The vorticity at which a superconducting disc nucleates in a uniform field

The linearized Ginzburg–Landau operator H = (−i∇ − A)² acts on the continuum disc r < 1, with ∂ψ/∂r = −½ψ at r = 1. The field is B = 2, plus a line of 0.5 flux quanta at the centre, where ψ vanishes, so A_φ = 0.5/r + r. Which angular factor e^(imφ) has the lowest level E, and what is E?

Bounds are rounded outwards (lower ones down, upper ones up). Gaps come from the printed numbers.

The enclosed flux is Φ = 0.5 + r² quanta, and sector m has the potential (m − Φ)²/r². Since 0.5 ≤ Φ ≤ 1.5, any m < 0 or m > 2 has a higher potential everywhere than the nearer of those two, and can't be lowest. Put x = r² and write the radial function as r^|m − 0.5| f(x). For f > 0 obeying the boundary conditions, a sector's lowest level lies within the range of Hf/f (Barta). When its numerator and denominator are expanded in x^j(1 − x)^(n − j), with n the larger degree, Hf/f is a weighted mean of the ratios of their coefficients. Numerical solutions suggest separating the sectors at 3.2.

m = 1: Hf = −4x f″ − 6f′ − (1 − x)f, with f′(1) = −½f(1).
  f = 3 − x, f′ = −1,
  Hf/f = (3 + 4x − x²)/(3 − x).
The ratios are 3/3 ≈ 1.00, 10/5 ≈ 2.00, 6/2 ≈ 3.00, all below 3.2.

m = 0: Hf = −4x f″ − 6f′ + (1 + x)f, with f′(1) = −½f(1).
  f = 10 − 5x + x², f′ = −5 + 2x,
  Hf/f = (40 − 15x − 4x² + x³)/(10 − 5x + x²).
The ratios are 40/10 ≈ 4.00, 105/25 ≈ 4.20, 86/21 ≈ 4.10, 22/6 ≈ 3.67, all above 3.2.

m = 2: Hf = −4x f″ − 10f′ − (3 − x)f, with f′(1) = −f(1).
  f = 5 − 4x + x², f′ = −4 + 2x,
  Hf/f = (25 − 11x − 7x² + x³)/(5 − 4x + x²).
The ratios are 25/5 ≈ 5.00, 64/11 ≈ 5.82, 46/8 ≈ 5.75, 8/2 ≈ 4.00, all above 3.2.

So the ground state has m = 1. Polynomials fitted to flatten Hf/f about the numerical energies, checked exactly, for it and for m = 0, which lies about 2.00 higher:
degree | E ≥ | E ≤ | m = 0 level ≥ | ≤ | E's gap/splitting | seconds
3 | 1.994 | 2.006 | 3.994 | 4.006 | 0.0060 | 0.02
4 | 1.99977 | 2.00021 | 3.99977 | 4.00021 | 2.2e-4 | 0.02
6 | 1.99999984 | 2.00000016 | 3.99999984 | 4.00000016 | 1.6e-7 | 0.02

The candidate sectors' lowest levels are about 4.000 (m = 0), 2.000 (m = 1) and 5.151 (m = 2).

The lowest sector as B is scaled, with the flux line fixed:
factor | m | lower | upper
0.3 | 1 | 2.2156 | 2.2157
0.55 | 1 | 2.0792 | 2.0793
0.85 | 1 | 2.0028 | 2.0029
1 | 1 | 1.9999 | 2.0001
1.1 | 1 | 2.0109 | 2.0110
So E is lower at factor 0.55 than at 0.3, although the field is stronger.